Raising a lower bound with many small moment matrices: two empty orbitals and four lone pairs of thioformaldehyde with its C–S bond stretched to 4.10 Å

Thioformaldehyde (CH₂S, SMILES C=S), with its C–S bond stretched from 1.61 to 4.10 Å. It lies in the yz plane. We keep 8 electrons in 6 localized RHF/cc-pVDZ orbitals, and freeze the other 16. Filled in the mean field: 1 = s(S), 2 = sp(C), 3 = px(S), 4 = py(S). Empty: 5 = px(C), 6 = pz(S).

Let a_p and b_p remove an up and a down electron from orbital p, and E_pq = a_p†a_q + b_p†b_q. Then H = Σ h_pq E_pq + ½ Σ (pq|rs) (E_pq E_rs − δ_qr E_ps) is defined by these rounded integrals, with h_pq = h_qp and (pq|rs) = (qp|rs) = (rs|pq). Any others are set to zero. That can drop small repulsion integrals. With that and the rounding, this H is only a model of the active space. Energies are in millihartree.
h11 = −3380, h22 = −1911, h33 = −2804, h44 = −2804, h55 = −1647, h66 = −2825, h12 = −1, h16 = −44, h26 = −52, h35 = 7
(11|11) = 526, (11|22) = 146, (11|33) = 477, (11|44) = 477, (11|55) = 127, (11|66) = 477, (22|22) = 619, (22|33) = 143, (22|44) = 143, (22|55) = 530, (22|66) = 155, (33|33) = 473, (33|44) = 421, (33|55) = 126, (33|66) = 421, (44|44) = 473, (44|55) = 126, (44|66) = 421, (55|55) = 610, (55|66) = 134, (66|66) = 475
(13|13) = 104, (14|14) = 104, (16|16) = 103, (25|25) = 64, (26|26) = 3, (34|34) = 26, (36|36) = 26, (46|46) = 26
(11|26) = 17, (11|35) = −2, (22|16) = 22, (22|26) = −32, (22|35) = 2, (33|26) = 14, (33|35) = −2, (44|26) = 14, (44|35) = −2, (55|16) = 17, (55|26) = −28, (55|35) = 2, (66|16) = 2, (66|26) = 17, (66|35) = −2
(12|16) = 5, (13|25) = 2, (25|56) = −4

E₀ is the lowest energy of this finite-basis H for 8 electrons with total spin 0. ⟨H⟩ is linear in the moments γ_pq = ⟨E_pq⟩ and Γ(pq|rs) = ⟨E_pq E_rs⟩ − δ_qr γ_ps, the spin-free one- and two-electron reduced density matrices (RDMs). As H is real, we can take the state to be real, with γ_pq = γ_qp and Γ(pq|rs) = Γ(rs|pq) = Γ(qp|sr). Minimizing ⟨H⟩ over all values of the moments that meet a chosen set of necessary conditions is a semidefinite program, and gives a lower bound (the variational 2-RDM method, or bootstrap).

Our operators are the excitations E_pq, the triplet excitations M_pq = √6 b_p†a_q, the singlet pairs S_pq = b_q a_p + b_p a_q, the triplet pairs T_pq = √6 a_q a_p, the hole pairs S† and T†, and c_p = √2 a_p and c†. The square roots only clear fractions. Averaging a state over all directions of its spin leaves γ and Γ unchanged, so we always do so, for trial states too. Then γ and Γ determine the averages of our operators' products. Normal ordering gives
⟨E_pq†E_rs⟩ = δ_pr γ_qs + Γ(qp|rs)
⟨S_pq†S_rs⟩ = Γ(pr|qs) + Γ(ps|qr)
⟨T_pq†T_rs⟩ = Γ(pr|qs) − Γ(ps|qr)
For holes, add 2δ_pq w_rs + 2δ_rs w_pq − δ_ps w_rq − δ_rq w_ps to each Γ(pq|rs), where w = δ − γ.

The N-representability conditions that we impose are:
- Sum rules, two for the number of electrons and one for the total spin: Σ γ_pp = 8, Σ_r Γ(pq|rr) = 7γ_pq and Σ_r Γ(pr|rq) = −2γ_pq.
- Box bounds: 0 ≤ γ_pp ≤ 2, 0 ≤ Γ(pp|qq) ≤ 4, and any other γ is within ±1 and Γ within ±2.
- ⟨A†A⟩ ≥ 0 for each single operator A above.
- The square O†O has ⟨O†O⟩ ≥ 0 for every real combination O of the operators in a chosen basis, so that their moment matrix ⟨A†B⟩ is positive semidefinite. It has a block for each type of operator, and the constant 1 counts as type E. Complete blocks give the P (S, T), Q (S†, T†) and G (E, M) conditions.

This H is small enough to diagonalize, so we do that first. To make a trial state, we take the main kets of the exact lowest state, and optimize and round their amplitudes. This trial state, which we don't normalize, gives an upper bound. In its kets, pq creates the singlet pair a_p†b_q† + a_q†b_p†, and pp creates a_p†b_p†.
ψ = 50|11 26 35 44⟩ + 25|11 25 36 44⟩ + 7|11 22 35 44⟩ − 2|11 35 44 66⟩ + |11 26 33 44⟩
Its energy is U ≈ −13024.800. The orbitals hold 2.00, 1.01, 1.00, 2.00, 1.00 and 0.99 electrons. By the gap we mean U minus the lower bound, and by a gain or loss a rise or fall of the lower bound. We also solve with complete blocks beforehand, and use that bound and E₀ to judge our progress and decide when to stop.

We start with these operators in the basis:
Complete blocks: M, T
The bound is then −13799.

Small matrices are cheaper than large ones, so instead of enlarging that basis we now choose small sets of operators of one type, and require each set's own moment matrix to be positive semidefinite. Sets may overlap. A step can start a new set, extend one, or merge two, and its cost is the number of new entries below the diagonal. At each step we look for moves that would rule out the current minimizer, and shortlist them by cheap estimates that use ψ. We try each candidate by solving again, and keep the one that gains most for its cost. Those that we show or work through are picked afterwards: the best of each sort of move, and a random sample of the others. Choices are made before rounding, and ties or very near ties are broken arbitrarily. Gains, losses and computed bounds follow from the rounded gaps, so a very small gain or loss shows as zero. Moments, matrix entries, weights and other diagnostics are each rounded from unrounded values, so they can disagree in the last digits, or show as zero when small. Numbers are computed in floating point unless they are called proved. Proved bounds are rounded outwards, and the windows between them come from the printed numbers. By the minimizer we mean the optimal moments, taken near their analytic centre if they aren't unique.

Steps 1 to 12, showing only what we keep:
step | gap | choice | cost | gain
1 | 774 | start {S22†, S55†} | 1 | 55
2 | 719 | start {E22, E44, E55} | 3 | 157
3 | 562 | add the constant to {E22, E44, E55} | 3 | 357
4 | 204.9 | add E26 to {1, E22, E44, E55} | 4 | 87.3
5 | 117.6 | start {S33†, S44†} | 1 | 15.4
6 | 102.2 | add S11† to {S33†, S44†} | 2 | 24.2
7 | 78.0 | add S66† to {S11†, S33†, S44†} | 3 | 35.3
8 | 42.7 | start {T12†, T26†} | 1 | 8.1
9 | 34.6 | start {S22†, S26†} | 1 | 4.9
10 | 29.65 | start {T15†, T56†} | 1 | 3.16
11 | 26.49 | start {S25, S56} | 1 | 3.26
12 | 23.23 | merge {S22†, S55†} and {S22†, S26†} | 1 | 3.77

The dual solution is a certificate: it writes ⟨H⟩ as the bound plus nonnegative terms, such as weighted squares. A term's slack is its value in ψ, so the slacks add up to the gap and show where the bound, or ψ, falls short. In a tight certificate, an operator's square can therefore have a large weight only if the operator nearly annihilates ψ. A certificate's split into squares isn't unique, so squares that we quote in different places can come from different splits.

Step 13. The gap is 19.46. We try 19 candidates, and show 6.
Terms with most slack, taking at most one from each block: the square of M32 − 0.26 M52 − 0.19 M15 + 0.14 M36 + … with weight 4.5 has 3.5; the square of T12† − 0.4 T26† with weight 19 has 1.5; the square of E55 + 0.94 E22 − 0.12 E26 − 1.9 + … with weight 310 has 1.2.
candidate | a violated O | ⟨O†O⟩ | in ψ | cost | gain
add E35 to {1, E22, E26, E44, E55} | E22 + 0.9 E35 − 0.9 E44 | −1.8 | 1.8 | 5 | 8.79
start {E22, E33} | E22 − 0.7 E33 | −0.24 | 0.11 | 1 | 0.20
start {E22, E33, E35} | E22 − 0.8 E33 + 0.7 E35 | −1.4 | 0.78 | 3 | 5.39
start {E23, E25} | E25 − 0.6 E23 | −0.77 | 0.53 | 1 | 1.82
start {T26†, T35†} | T26† − T35† | −1.0 | 1.0 | 1 | 0.03
start {T34†, T45†} | T34† + 0.7 T45† | −1.0 | 0 | 1 | 0.51
We start {E23, E25}.

Step 14. The gap is 17.64. We try 21 candidates, and show 7.
candidate | a violated O | ⟨O†O⟩ | in ψ | cost | gain
add E33 to {1, E22, E26, E44, E55} | E22 − 0.4 E33 − 0.3 E44 | −0.17 | 0.014 | 5 | 1.30
add E35 to {1, E22, E26, E44, E55} | E22 + 0.9 E35 − 0.9 E44 | −1.3 | 1.8 | 5 | 6.97
start {E22, E35, E44} | E22 + 0.9 E35 − 0.9 E44 | −1.3 | 1.8 | 3 | 0.68
start {E22, E44, E53} | E22 − 0.8 E44 + 0.7 E53 | −0.84 | 1.1 | 3 | 0.43
start {S22†, S66†} | S66† + 0.9 S22† | −1.1 | 0.03 | 1 | 1.02
start {S35†, S55†} | S55† + 0.7 S35† | −1.0 | 0.68 | 1 | 1.14
start {T34†, T45†} | T34† + 0.7 T45† | −0.51 | 0 | 1 | 0.11
We add E35 to {1, E22, E26, E44, E55}.

Step 15. The gap is 10.67. We try 18 candidates, and show 4.
Slack in each block or other part of the certificate, leaving out any that rounds to zero: single operators 0.9, E 1.6, M 4.5, S 0.1, S† 1.0, T† 2.6.
The minimizer has γ66 = 1.39 (0.99 in ψ), Γ(26|26) = −0.36 (−0.01 in ψ; coefficient 3 in ⟨H⟩, counting every term with this moment), γ22 = 0.99, Γ(22|22) = 0.01 and Γ(66|66) = 0.79. For O = S22† + S66†,
⟨O†O⟩ = [4 − 4γ22 + 2Γ(22|22)] + [4 − 4γ66 + 2Γ(66|66)] + 4Γ(26|26) = 0.06 + 0.02 − 1.44 = −1.36, against 0.03 in ψ.
candidate | a violated O | ⟨O†O⟩ | in ψ | cost | gain
merge {S11†, S33†, S44†, S66†} and {S22†, S26†, S55†} | S66† + 0.9 S22† + 0.2 S26† + 0.1 S55† | −1.3 | 0.01 | 12 | 1.80
add S66† to {S22†, S26†, S55†} | S22† + S66† | −1.4 | 0.03 | 3 | 1.38
start {S22†, S66†} | S22† + S66† | −1.4 | 0.03 | 1 | 1.19
start {T34†, T45†} | T34† + 0.8 T45† | −1.1 | 0 | 1 | 0.12
We start {S22†, S66†}.

Step 16. The gap is 9.48. We try 20 candidates, and show 5.
Terms with most slack: the square of T12† − 0.44 T26† with weight 17 has 1.6; the square of E55 + 0.9 E22 − 0.12 E26 − 1.86 + … with weight 315 has 1.4; the square of M11 + 0.29 M66 − 0.17 M26 + 0.14 M55 + … with weight 11 has 1.3.
The minimizer has Γ(25|65) = −0.18 (0.00 in ψ; coefficient −8 in ⟨H⟩), Γ(22|66) = 1.16, Γ(26|62) = 0.00 and Γ(55|55) = 0. For O = S55 + 0.3 S26,
⟨O†O⟩ = 2Γ(55|55) + 0.09[Γ(22|66) + Γ(26|62)] + 1.2Γ(25|65) = 0.000 + 0.104 − 0.216 = −0.112, against 0.13 in ψ.
candidate | a violated O | ⟨O†O⟩ | in ψ | cost | gain
add E63 to {E23, E25} | E63 + 0.9 E25 | −0.48 | 0.015 | 2 | 0.07
add E33 to {1, E22, E26, E35, E44, E55} | E22 − E33 | −0.50 | 0.014 | 6 | 2.13
start {E13, E52} | E13 + 0.5 E52 | −0.032 | 0.0033 | 1 | 0.08
start {E22, E33} | E22 − E33 | −0.50 | 0.014 | 1 | 0.43
start {S26, S55} | S55 + 0.3 S26 | −0.11 | 0.13 | 1 | 0.05
We start {E22, E33}.

Step 17. The gap is 9.05. We try 21 candidates, and show 8.
candidate | a violated O | ⟨O†O⟩ | in ψ | cost | gain
merge {1, E22, E26, E35, E44, E55} and {E22, E33} | E55 − 0.8 E33 | −0.23 | 0.041 | 5 | 1.70
add E44 to {E22, E33} | E22 − 0.4 E33 − 0.4 E44 | −0.17 | 0.049 | 2 | 0.89
start {E13, E25} | E13 + 0.7 E25 | −0.044 | 0.0005 | 1 | 0.08
start {E25, E36} | E25 + 0.7 E36 | −0.34 | 0.002 | 1 | 0.04
start {S22, S55} | S55 + 0.9 S22 | −0.22 | 0.042 | 1 | 0.59
start {S14†, S46†} | S14† − S46† | −0.11 | 0 | 1 | 0.11
start {S26†, S66†} | S66† + 0.3 S26† | −0.066 | 0.019 | 1 | 0.08
start {T26†, T35†} | T26† − 0.6 T35† | −0.78 | 0.67 | 1 | 0.05
We start {S22, S55}.

Step 18. The gap is 8.46. We try 24 candidates, and show 6.
The minimizer has Γ(33|55) = 1.45 (1.00 in ψ), γ33 = 1.24, γ55 = 0.96, Γ(33|33) = 0.48 and Γ(55|55) = 0.00. For O = E55 − 0.8 E33,
⟨O†O⟩ = [γ55 + Γ(55|55)] + 0.64[γ33 + Γ(33|33)] − 1.6Γ(33|55) = 0.96 + 1.10 − 2.32 = −0.26, against 0.041 in ψ.
candidate | a violated O | ⟨O†O⟩ | in ψ | cost | gain
merge {1, E22, E26, E35, E44, E55} and {E22, E33} | E55 − 0.8 E33 | −0.26 | 0.041 | 5 | 1.51
add E44 to {E22, E33} | E22 − 0.5 E33 − 0.4 E44 | −0.16 | 0.10 | 2 | 0.96
start {E33, E55} | E55 − 0.8 E33 | −0.26 | 0.041 | 1 | 0.22
start {S26, S55} | S55 − 0.2 S26 | −0.063 | 0.059 | 1 | 0.15
start {T23†, T56†} | T56† + 0.7 T23† | −0.56 | 0.78 | 1 | 0.00
start {T26†, T35†} | T26† + 0.6 T35† | −0.88 | 0.67 | 1 | 0.01
We add E44 to {E22, E33}.

Step 19. The gap is 7.50. We try 21 candidates, and show 7.
Slack by part: single operators 0.1, E 1.4, M 3.4, S 0.2, S† 1.1, T† 1.3.
candidate | a violated O | ⟨O†O⟩ | in ψ | cost | gain
merge {1, E22, E26, E35, E44, E55} and {E22, E33, E44} | E33 − E55 | −0.48 | 0.001 | 4 | 0.55
add E11 to {E22, E33, E44} | E11 − E33 − 0.6 E44 | −0.16 | 0.040 | 3 | 0.37
add E16 to {E22, E33, E44} | E16 + 0.7 E22 − 0.4 E44 | −0.085 | 0.015 | 3 | 0.81
add E55 to {E22, E33, E44} | E33 − E55 | −0.48 | 0.001 | 3 | 0.45
add S55† to {S22†, S66†} | S66† + 0.9 S55† | −0.66 | 0.052 | 2 | 0.06
start {E33, E55} | E33 − E55 | −0.48 | 0.001 | 1 | 0.18
start {S13†, S36†} | S13† − S36† | −0.11 | 0.013 | 1 | 0.06
We add E16 to {E22, E33, E44}.

Step 20. The gap is 6.69. We try 20 candidates, and show 8.
candidate | a violated O | ⟨O†O⟩ | in ψ | cost | gain
merge {1, E22, E26, E35, E44, E55} and {E16, E22, E33, E44} | E33 − E55 − 0.1 E16 | −0.56 | 0.001 | 8 | 1.47
add E55 to {E16, E22, E33, E44} | E33 − E55 | −0.55 | 0.001 | 4 | 1.15
add S55† to {S22†, S66†} | S66† + 0.9 S55† | −0.88 | 0.052 | 2 | 0.07
start {E33, E55} | E33 − E55 | −0.55 | 0.001 | 1 | 0.26
start {E52, E63} | E52 + E63 | −1.0 | 0.03 | 1 | 0.02
start {S25, S36} | S25 + 0.5 S36 | −0.13 | 0.015 | 1 | 0.16
start {S25†, S36†, S56†} | S36† + 0.9 S25† − 0.3 S56† | −0.46 | 0.13 | 3 | 0.41
start {S55†, S66†} | S66† + 0.9 S55† | −0.88 | 0.052 | 1 | 0.06
We add E55 to {E16, E22, E33, E44}.

Step 21. The gap is 5.54. We try 23 candidates, and show 6.
Slack by part: single operators 0.1, E 1.4, M 2.7, S 0.2, S† 1.1.
Terms with most slack: the square of M11 − 0.81 M62 + 0.73 M16 + 0.57 M12 + … with weight 2.2 has 1.3; the square of E55 + 0.9 E22 − 0.12 E26 − 1.87 + … with weight 295 has 1.1.
candidate | a violated O | ⟨O†O⟩ | in ψ | cost | gain
merge {S22†, S26†, S55†} and {S22†, S66†} | S66† + 0.8 S55† | −0.30 | 0.052 | 2 | 0.08
add S36 to {S25, S56} | S25 + 0.6 S36 | −0.13 | 0.016 | 2 | 0.13
add S26 to {S22, S55} | S55 − 0.1 S26 | −0.022 | 0.015 | 2 | 0.30
add S35 to {S22, S55} | S55 + 0.3 S35 | −0.15 | 0.14 | 2 | 0.26
start {E13, E25} | E13 + 0.9 E25 | −0.051 | 0.0009 | 1 | 0.07
start {S35, S55} | S55 + 0.3 S35 | −0.15 | 0.14 | 1 | 0.26
We start {S35, S55}.

Step 22. The gap is 5.28. We try 20 candidates, and show 8.
The minimizer has Γ(25|65) = 0.094 (0.00 in ψ; coefficient −8 in ⟨H⟩), Γ(22|66) = 1.07, Γ(26|62) = 0.70 and Γ(55|55) = 0.000. For O = S55 − 0.1 S26,
⟨O†O⟩ = 2Γ(55|55) + 0.01[Γ(22|66) + Γ(26|62)] − 0.4Γ(25|65) = 0.0000 + 0.0177 − 0.0376 = −0.0199, against 0.015 in ψ.
candidate | a violated O | ⟨O†O⟩ | in ψ | cost | gain
merge {S22†, S26†, S55†} and {S22†, S66†} | S66† + 0.8 S55† | −0.32 | 0.052 | 2 | 0.04
add E13 to {E23, E25} | E13 + 0.8 E25 | −0.030 | 0.0007 | 2 | 0.04
add S26 to {S22, S55} | S55 − 0.1 S26 | −0.020 | 0.015 | 2 | 0.27
add S16† to {S22†, S66†} | S16† − 0.8 S66† | −0.043 | 0.033 | 2 | 0.08
add S55† to {S22†, S66†} | S66† + 0.8 S55† | −0.32 | 0.052 | 2 | 0.01
start {S26, S55} | S55 − 0.1 S26 | −0.020 | 0.015 | 1 | 0.07
start {S25†, S36†} | S36† + 0.9 S25† | −0.48 | 0.017 | 1 | 0.24
start {S55†, S66†} | S66† + 0.8 S55† | −0.32 | 0.052 | 1 | 0.01
We start {S25†, S36†}.

Step 23. The gap is 5.04. We try 22 candidates, and show 7.
The minimizer has γ66 = 1.10 (0.99 in ψ) and γ33 = 1.13 (1.00 in ψ). For A = S36† and B = S56†,
⟨A†A⟩ = 2 − γ33 − γ66 + Γ(33|66) + Γ(36|63) = 0.00
⟨A†B⟩ = −γ35 + Γ(35|66) + Γ(36|65) = 0.38, ⟨B†B⟩ = 2 − γ55 − γ66 + Γ(55|66) + Γ(56|65) = 1.15
So O = A − 0.3B has ⟨O†O⟩ = −0.12, against 0.15 in ψ.
candidate | a violated O | ⟨O†O⟩ | in ψ | cost | gain
merge {S22†, S26†, S55†} and {S22†, S66†} | S66† + 0.9 S55† | −0.49 | 0.052 | 2 | 0.05
add S26 to {S22, S55} | S55 − 0.1 S26 | −0.025 | 0.015 | 2 | 0.24
add S56† to {S25†, S36†} | S36† − 0.3 S56† | −0.12 | 0.15 | 2 | 0.07
start {E13, E25} | E13 + 0.8 E25 | −0.049 | 0.0007 | 1 | 0.05
start {S55, S66} | S55 + 0.5 S66 | −0.23 | 0.001 | 1 | 0.00
start {S16†, S66†} | S16† − 0.9 S66† | −0.075 | 0.042 | 1 | 0.14
start {S55†, S66†} | S66† + 0.9 S55† | −0.49 | 0.052 | 1 | 0.00
We start {S16†, S66†}.

Step 24. The gap is 4.90. We try 22 candidates, and show 7.
candidate | a violated O | ⟨O†O⟩ | in ψ | cost | gain
merge {S11†, S33†, S44†, S66†} and {S22†, S66†} | S22† + S33† | −0.58 | 0.004 | 3 | 0.01
add E13 to {E23, E25} | E13 + 0.8 E25 | −0.031 | 0.0007 | 2 | 0.05
add S26 to {S22, S55} | S55 − 0.1 S26 | −0.023 | 0.015 | 2 | 0.25
add S56† to {S25†, S36†} | S36† − 0.4 S56† | −0.19 | 0.25 | 2 | 0.10
start {E13, E52} | E13 + 0.6 E52 | −0.035 | 0.0047 | 1 | 0.09
start {E25, E63} | E25 − 0.8 E63 | −0.33 | 0.009 | 1 | 0.00
start {T15†, T23†} | T15† − 0.1 T23† | −0.0068 | 0.0050 | 1 | 0.03
We add S26 to {S22, S55}.

Step 25. The gap is 4.65. We try 22 candidates, and show 7.
The minimizer has Γ(11|55) = 1.95 (2.00 in ψ) and Γ(15|51) = −0.975 (−1.000 in ψ; coefficient 0 in ⟨H⟩). For A = T15† and B = T23†,
⟨A†A⟩ = 6 − 3γ11 − 3γ55 + Γ(11|55) − Γ(15|51) = 0.0001
⟨A†B⟩ = Γ(12|53) − Γ(13|52) = 0.069, ⟨B†B⟩ = 6 − 3γ22 − 3γ33 + Γ(22|33) − Γ(23|32) = 0.67
So O = A − 0.1B has ⟨O†O⟩ = −0.0070, against 0.0050 in ψ.
candidate | a violated O | ⟨O†O⟩ | in ψ | cost | gain
merge {S22†, S26†, S55†} and {S22†, S66†} | S66† + 0.8 S55† | −0.18 | 0.052 | 2 | 0.03
add E13 to {E23, E25} | E13 + 0.8 E25 | −0.034 | 0.0007 | 2 | 0.05
add E62 to {1, E22, E26, E35, E44, E55} | E55 − 0.1 E26 − 0.1 E35 − 0.1 E62 − 1 | −0.022 | 0.049 | 6 | 1.94
add S26† to {S22†, S66†} | S66† + 0.2 S26† | −0.030 | 0.0003 | 2 | 0.03
start {E13, E52} | E13 + 0.7 E52 | −0.045 | 0.0064 | 1 | 0.10
start {S36†, S56†} | S36† − 0.4 S56† | −0.21 | 0.25 | 1 | 0.11
start {T15†, T23†} | T15† − 0.1 T23† | −0.0070 | 0.0050 | 1 | 0.04
We add E62 to {1, E22, E26, E35, E44, E55}.

Steps 26 to 32, showing only what we keep:
step | gap | choice | cost | gain
26 | 2.711 | start {S26†, S66†} | 1 | 0.585
27 | 2.126 | start {E25, E63} | 1 | 0.187
28 | 1.939 | add S11† to {S26†, S66†} | 2 | 0.273
29 | 1.666 | start {E13, E52} | 1 | 0.056
30 | 1.610 | start {E13, E25} | 1 | 0.058
31 | 1.552 | merge {E16, E22, E33, E44, E55} and {1, E22, E26, E35, E44, E55, E62} | 8 | 0.317
32 | 1.235 | start {S36†, S56†} | 1 | 0.083

We stop here, because the gap meets our target of 1.165. We did try 21 more candidates, which would have gained up to 0.124, but we leave them out. We end with 17 sets and 63 entries, for which the bound is −13025.952 and the gap is 1.152:
set | loss if removed
E23, E25 | 0.017
E25, E63 | 0.165
E13, E52 | 0.078
E13, E25 | 0.085
1, E16, E22, E26, E33, E35, E44, E55, E62 | 599
S25, S56 | 3.39
S35, S55 | 0.244
S22, S26, S55 | 1.023
S11†, S33†, S44†, S66† | 62.9
S22†, S26†, S55† | 0.167
S22†, S66† | 0.028
S25†, S36† | 0.308
S16†, S66† | 0.000
S11†, S26†, S66† | 1.090
S36†, S56† | 0.083
T12†, T26† | 0.000
T15†, T56† | 0.000
Merging all the sets of each type would take 167 entries and leave a gap of 1.110.

Completing every block, which gives all of P, Q and G, would leave a gap of 0.817. Adding the T1 and T2 conditions as well, ⟨O†O + OO†⟩ ≥ 0 for every cubic O, would leave 0.103.

The sum-of-squares certificate for the conditions that we chose, rounded to rational numbers and verified in exact arithmetic, proves E₀ ≥ −13025.952. These are some of its main squares:
weight | operator | slack
336 | E22 + 0.86 E55 − 0.1 E26 − 1.81 + … | 0.02
47 | S55 + 0.23 S22 − 0.04 S26 | 0.004
37 | S25 − 0.11 S56 | 0.01
30 | S11† + 0.24 S66† + 0.07 S26† | 0.04
14 | S22† + 0.36 S55† − 0.06 S26† | 0.003
4.9 | S66† + 0.25 S26† | 0.03
To see why E55 and the constant go together, note that E55|11 26 35 44⟩ = |11 26 35 44⟩. So this ket of ψ is annihilated by E55 − 1. Its square averages to less than 0.001 in ψ, against 1.0 for E55 alone.
Since S11† puts an electron into the nearly full s(S), it nearly annihilates ψ, and its square averages to about 0 there.
Note that S22†|11 35 44 66⟩ = −S26†|11 26 35 44⟩. These kets have amplitudes −2 and 50 in ψ, so they cancel in S22† − 0.04 S26†. Its square averages to 0.00026 in ψ, against 0.0042 for S22† alone.

With the trial state, we have proved −13025.952 ≤ E₀ ≤ −13024.800, a window of 1.152. Our earlier diagonalization gave E₀ ≈ −13024.884, so the lower bound is off by 1.068 and the upper by 0.084.